Lowest energy at 8 flux quanta per cell in a rectangular lattice with plane group pm

A spinless charge in the infinite plane has H = (−i∇ − A)² + V, with

V = −0.1 C₁ + 0.2 C₂ + 0.2 C₃
C₁ = cos y
C₂ = sin y
C₃ = cos x cos y

The coordinates are the phases bᵢ·r of the cell's reciprocal basis, so ∇² = ∂x² + 2∂y², with energies in units of ħ²b₁²/2m. Reciprocal vectors G = (h, j) have integer entries, and |G|² = h² + 2j². Lengths are in units of 1/b₁. The field B = curl A is uniform, and B times the cell's area is 2π × 8. Bound the bottom E₀ of the spectrum.

Bounds are rounded outwards (lower ones down, upper ones up) unless marked ≈, and the factors exp(−X/2) and √(1 − exp(−X)) below are rounded up. Percentages come from the printed numbers.

The cell's area is 4π²/√2, so B ≈ 1.8006326, and without V the Landau levels are (2n + 1)B. Term by term V ≥ −(0.1×1 + 0.2×1 + 0.2×1) = −0.5, and subdividing the cell proves V ≥ v = −0.361. Hence E₀ ≥ B + v ≥ 1.439. By the diamagnetic inequality, E₀ is also at least its value with no field, which plane waves put above −0.016. To mix the two, let K = (−i∇ − A)² ≥ B and write H = 0.9K + (0.1K + V). The bracket is at least the bottom of −0.1∇² + V, which plane waves put above −0.125. So E₀ ≥ 0.9B − 0.125 ≥ 1.495, better than either.

Let P project on the lowest Landau level. It turns a wave exp(iG·r) into exp(−X/2) times a unitary, with X = |G|²/2B. These are the waves of V and V²:

wave | G² | sum of coefficients' sizes ≤ | X | exp(−X/2) ≤
C₁ | 2 | 1 | 0.5554 | 0.758
C₂ | 2 | 1 | 0.5554 | 0.758
C₃ | 3 | 1 | 0.8330 | 0.660
C₄ = cos x | 1 | 1 | 0.278 | 0.871
C₅ = cos 2x | 4 | 1 | 1.111 | 0.574
C₆ = cos 2y | 8 | 1 | 2.22 | 0.330
C₇ = sin 2y | 8 | 1 | 2.22 | 0.330
C₈ = cos x cos 2y | 9 | 1 | 2.50 | 0.287
C₉ = cos x sin 2y | 9 | 1 | 2.50 | 0.287
C₁₀ = cos 2x cos 2y | 12 | 1 | 3.3322 | 0.189

So ‖PVP‖ ≤ 0.1×0.758 + 0.2×0.758 + 0.2×0.66 = 0.3594. Each wave leaks out of the level with amplitude √(1 − exp(−X)), so the squared coupling to higher levels is at most (0.1×0.653 + 0.2×0.653 + 0.2×0.752)² ≤ 0.1200. It's also at most ‖PV²P‖, and
V² = 0.035 − 0.02 C₄ + 0.01 C₅ − 0.005 C₆ − 0.02 C₇ − 0.02 C₈ + 0.04 C₉ + 0.01 C₁₀
makes that at most 0.035 + 0.02×0.871 + 0.01×0.574 + 0.005×0.33 + 0.02×0.33 + 0.02×0.287 + 0.04×0.287 + 0.01×0.189 ≤ 0.0856. The two blocks of H are at least B − 0.3594 ≥ 1.4412 and 3B + v ≥ 5.0408. The 2×2 matrix with that diagonal and squared coupling 0.0856 gives E₀ ≥ 1.417, which is no improvement. From above, the level's Gaussian state damps each wave by exp(−X). Centred at (1, 11/6)π, where C₁ ≈ 0.866, C₂ ≈ −0.500 and C₃ ≈ −0.866, it gives E₀ ≤ 1.619.

The unitaries for (1, 0) and (0, 1) commute up to exp(±2πi × 1/8), so they reduce to 8×8 clock and shift matrices, times phases exp(iθ₁) and exp(iθ₂). Now let P keep N levels. At each θ, Ritz's method gives an upper bound. Any E < (2N + 1)B + v is a lower one if no eigenvalue falls below it on subtracting [PV²P − (PVP)²]/[(2N + 1)B + v − E] (Schur). The best state's energy is stationary in θ, so a grid of half-spacing δ misses it by at most ½Σ|V(G)|(|h| + |j|)²δ² ≈ 0.512δ², an allowance that the lower bounds include.

N | (2N + 1)B + v | E₀ ≥ | E₀ ≤ | width/(B − E₀) | allowance for θ | time
1 | 5.04 | 1.5889 | 1.5932 | 2.0% | 2.7×10⁻⁵ | 0.4 s
2 | 8.64 | 1.5901 | 1.5912 | 0.52% | 2.7×10⁻⁵ | 0.6 s
4 | 15.84 | 1.590241 | 1.590277 | 0.017% | 2.7×10⁻⁵ | 0.9 s

So 1.590241 ≤ E₀ ≤ 1.590277, and the lattice lowers the energy by between 0.210355 and 0.210392. The lowest level's upper bound alone finds 99% of the proved 0.210355. At other fields:

flux quanta | B | E₀ | B − E₀
0 | 0 | [−0.016, −0.015] | [0.015, 0.016]
4 | 0.9003 | [0.751, 0.753] | [0.147, 0.150]
8 | 1.8006326 | [1.590241, 1.590277] | [0.210355, 0.210392]
16 | 3.6013 | [3.330, 3.332] | [0.269, 0.272]